Thermal correlation of the spin-½ XY ferromagnet on the medial martini lattice at T = 10

The infinite medial martini lattice has sites A to F in each cell (x,y). The bonds are A–B, A–C, A–E(1,−1), A–F(0,−1), B–C, B–D, B–E, C–D, C–F, D–E, D–F, E–F(−1,0) and their translates, where a bare letter means cell 0. Each site has Pauli matrices X, Y, Z, and H is the sum of −XᵢXⱼ − YᵢYⱼ over bonds. Bound ⟨X₁X₂⟩, where spin 1 is on A and spin 2 is on B, in any equilibrium state at temperature T = 10 that has all of H's symmetries.

Bounds are rounded outwards (lower ones down, upper ones up), unless marked "about". Gaps come from the printed numbers.

In equilibrium no local operator a can lower the free energy, which gives the energy–entropy balance ⟨a†[H,a]⟩/T ≥ ⟨a†a⟩ ln(⟨a†a⟩/⟨aa†⟩). The right side is convex, and so at least its tangent (1 + t)⟨a†a⟩ − c⟨aa†⟩ whenever c ≥ eᵗ.

Number the nearby sites 3 = C, 4 = E(1,−1), 5 = F(0,−1), 6 = D, 7 = E. Then [H, X₁] = 2iZ₁Y₂ + 2iZ₁Y₃ + 2iZ₁Y₄ + 2iZ₁Y₅ and [H, Z₁] = 2iY₁X₂ − 2iX₁Y₂ + 2iY₁X₃ − 2iX₁Y₃ + 2iY₁X₄ − 2iX₁Y₄ + 2iY₁X₅ − 2iX₁Y₅, and so on. Symmetry, with complex conjugation, reduces the averages needed below to m₁ = ⟨X₁X₂⟩, m₂ = ⟨Z₁Z₂⟩, m₃ = ⟨X₂X₃⟩, m₄ = ⟨X₁X₆⟩, m₅ = ⟨X₁X₇⟩, m₆ = ⟨X₁X₄⟩, m₇ = ⟨X₂X₄⟩ and m₈ = ⟨X₂X₅⟩. Each inequality is scaled to whole numbers.

For a lower bound:
a = Z₂ − iX₁Y₂ + iY₁X₂ − Z₁ has ⟨a†a⟩ = 4 − 8m₁ − 4m₂, ⟨aa†⟩ = 4 + 8m₁ − 4m₂ and ⟨a†[H,a]⟩ = −16 + 40m₁ + 16m₂ + 8m₃ − 8m₄ − 8m₅ + 16m₆ − 8m₇ − 8m₈, and with t = 1/4, c = 9/7 gives −51 + 850m₁ + 51m₂ + 28m₃ − 28m₄ − 28m₅ + 56m₆ − 28m₇ − 28m₈ ≥ 0.
a = X₂ + X₁ − iY₁Z₂ − iZ₁Y₂ has ⟨a†a⟩ = 4 + 4m₂, ⟨aa†⟩ = 4 + 8m₁ − 4m₂ and ⟨a†[H,a]⟩ = −8 + 16m₁ − 8m₂ + 16m₃ + 16m₆, and with t = 1/2, c = 5/3 gives −1 + 112m₁ − 101m₂ + 12m₃ + 12m₆ ≥ 0.
The positive operator (1 − X₂X₆)(1 + X₁X₆) gives 1 − m₁ − m₃ + m₄ ≥ 0.
The positive operator (1 + X₂X₅)(1 − X₁X₅) gives 1 − m₁ − m₆ + m₈ ≥ 0.
The positive operator (1 + X₂X₄)(1 − X₁X₄) gives 1 − m₁ − m₆ + m₇ ≥ 0.
Added with weights 2, 1, 49, 49, 49, these make 44 + 1665m₁ + m₂ + 19m₃ − 7m₄ − 56m₅ + 26m₆ − 7m₇ − 7m₈ ≥ 0. As no m exceeds 1 in size, m₁ ≥ −167/1665, about −0.100.

For an upper bound:
a = X₂ + X₁ + iY₁Z₂ + iZ₁Y₂ has ⟨a†a⟩ = 4 + 8m₁ − 4m₂, ⟨aa†⟩ = 4 + 4m₂ and ⟨a†[H,a]⟩ = 8 + 40m₁ − 8m₂ + 24m₃ + 8m₄ + 8m₅ + 16m₆ + 8m₇ + 8m₈, and with t = 1, c = 11/4 gives 19 − 60m₁ + 91m₂ + 12m₃ + 4m₄ + 4m₅ + 8m₆ + 4m₇ + 4m₈ ≥ 0.
a = Z₂ + iX₁Y₂ − iY₁X₂ − Z₁ has ⟨a†a⟩ = 4 + 8m₁ − 4m₂, ⟨aa†⟩ = 4 − 8m₁ − 4m₂ and ⟨a†[H,a]⟩ = 16 + 56m₁ − 16m₂ + 24m₃ + 8m₄ + 8m₅ + 16m₆ + 8m₇ + 8m₈, and with t = 3/2, c = 9/2 gives 12 − 63m₁ − 12m₂ + 3m₃ + m₄ + m₅ + 2m₆ + m₇ + m₈ ≥ 0.
Added with weights 1, 8, these make 115 − 564m₁ − 5m₂ + 36m₃ + 12m₄ + 12m₅ + 24m₆ + 12m₇ + 12m₈ ≥ 0. As no m exceeds 1 in size, m₁ ≤ 19/47, about 0.404.

Imposing this for every a on k connected sites, at 12 equally spaced t up to ±0.6875, with stationarity and positive density matrices on k + 1 sites, is a semidefinite program. Gaps are relative to a 14-site cluster's uncertified 0.11.
k | shapes of k sites | unknown averages | m₁ ≥ | m₁ ≤ | gap | time
1 | 2 | 6 | −1.000 | 1.000 | 1818% | 0.1 s
2 | 3 | 14 | 0.044 | 0.185 | 128% | 0.3 s
3 | 7 | 149 | 0.069 | 0.155 | 78% | 4 s

At k = 3, the range is [−0.668, 0.670] without the balance inequalities, [0.066, 0.518] with only the negative t, [0.060, 0.155] with only the positive t, and [0.068, 0.160] with four t up to ±0.5625. Leaving out stationarity changes neither end by as much as 0.001. At other temperatures, with the t spaced to suit, it is [0.023, 0.028] at T = 40, [0.043, 0.062] at T = 20, [0.080, 0.412] at T = 5 and [0.049, 0.651] at T = 5/2.